The ground-state spin of Mn₈Cu₈ as a sawtooth ring of 8 triangles

Sites 1, 3, 5, 7, 9, 11, 13, 15 are Mn²⁺ (s = 5/2); sites 2, 4, 6, 8, 10, 12, 14, 16 are Cu²⁺ (s = 1/2). H = Σ J Sᵢ·Sⱼ over 24 bonds (model values, cm⁻¹):
J = 30 on 1–2, 1–16, 2–3, 3–4, 4–5, 5–6, 6–7, 7–8, 8–9, 9–10, 10–11, 11–12, 12–13, 13–14, 14–15, 15–16
J = 6 on 1–3, 1–15, 3–5, 5–7, 7–9, 9–11, 11–13, 13–15
Without diagonalizing, which total spin from 0 to 24 has the least energy E(S)? M is the total Sᶻ.

Bounds are rounded outwards (lower ones down, upper ones up). Differences and the percentage come from the printed bounds.

Lieb–Mattis fails on the loop 1–2–3–1, with its 3 antiferromagnetic bonds. A best collinear state turns 3, 7, 11, 15 down and frustrates 1–2, 1–16, 4–5, 5–6, 8–9, 9–10, 12–13, 13–14, for an energy −900 + 2×300 = −300 and |M| = 4. Others tie with it at |M| = 0, 1, 2, 3, 5, 6, 7, 8, 9, 10, 11, 12, 13 and 16. A matrix-product state certifies E(1) ≤ −605.93. Any sector with a lower bound above that is out.

Split H − 81M into solvable pieces and their symmetry images, whose minima add up to a lower bound. S(A) sums the spins on the sites A, and a ⊗ b → c gives the sizes of two spins and of their sum. M′ is a piece's own M:
  10.8 S₁·S(2,16) − 27M′ is least at 5/2 ⊗ 1 → 3/2: 10.8×(−3.5) − 27×(3/2) = −78.3 [8 images]
  13.2 S₂·S(1,3) is least at 1/2 ⊗ 5 → 9/2: 13.2×(−3) = −39.6 [8 images]
  3 S(1,2,3)² − 27M′ is least at spin 7/2: 3×15.75 − 27×(7/2) = −47.25 [8 images]
Bonds in several pieces get their full J: 13.2 + 10.8 + 6 = 30 on 1–2 (and bonds equivalent by symmetry). The pieces' fields total 3×27 = 81 on every site. Subtract the squares' s(s+1) terms, 438. The sum is −8×78.3 − 8×39.6 − 8×47.25 − 438 = −1759.2, so at M = S, E(S) ≥ −1759.2 + 81S. That reaches −605.93 at S ≈ 14.24, and excludes S ≥ 15.

A moment bound minimizes ⟨H⟩ requiring only ⟨O†O⟩ ≥ 0 for spin polynomials O of a given degree (at degree 3, scalars and vectors on connected sites), and that S² acts as S(S+1) in the moments used. Optimality adds two facts about a sector's lowest state: ⟨[H, Sᵢ·Sⱼ×Sₖ]⟩ = 0, and ⟨[O, [H, O]]⟩ ≥ 0 for O = Σ c Sᵢ·Sⱼ. Certified bounds on E(S) (costs are for S = 1), with a dash where one wasn't run:
S | multiplets | degree 1 (12 moments, <0.1 s) ≥ | degree 2 (454, 1 s) ≥ | + optimality (454, 1 s) ≥ | + degree 3 (1207, 3 s) ≥ | trial ≤
0 | 611,478 | −870.01 | −633.59 | −623.89 | −616.21 | −604.51
1 | 1,771,056 | −870.01 | −633.43 | −623.72 | −616.14 | −605.93
2 | 2,750,960 | −870.01 | −632.97 | −623.21 | −615.87 | −604.64
3 | 3,463,824 | −870.01 | −632.06 | −622.20 | −615.21 | −603.96
4 | 3,863,312 | −870.01 | −630.45 | −620.48 | −613.82 | −604.40
5 | 3,947,944 | −870.01 | −627.68 | −617.72 | −611.26 | −602.53
6 | 3,756,536 | −870.01 | −623.05 | −613.52 | −607.05 | −599.22
7 | 3,356,752 | −870.01 | −616.04 | −607.34 | – | −593.96
8 | 2,829,904 | −870.01 | −606.37 | −598.80 | – | –
9 | 2,255,920 | −870.01 | −593.94 | – | – | –
10 | 1,701,616 | −869.99 | −578.73 | – | – | –
11 | 1,213,812 | −868.20 | −560.70 | – | – | –
12 | 817,516 | −863.40 | −539.83 | – | – | –
13 | 518,448 | −855.60 | −516.07 | – | – | –
14 | 308,336 | −844.80 | −489.41 | – | – | –
The spins not listed are already excluded.

Degree 1 removes none; degree 2 removes S = 9 to 14; optimality removes S = 8; degree 3 removes none. E(1) is enclosed to 10.21 cm⁻¹ (1.7% of 605.93). The bounds don't decide among S = 0 to 7. The trial energy for S = 2 is 1.29 cm⁻¹ above that for 1, and E(2) is enclosed to 11.23.

Uncertified mean ⟨Sᶻᵢ⟩ at M = S = 1 in the last relaxation (trial state in brackets): 0.17 (0.18) on {1,3,5,7,9,11,13,15}, −0.05 (−0.05) on {2,4,6,8,10,12,14,16}. Over all sites they add up to M, apart from rounding.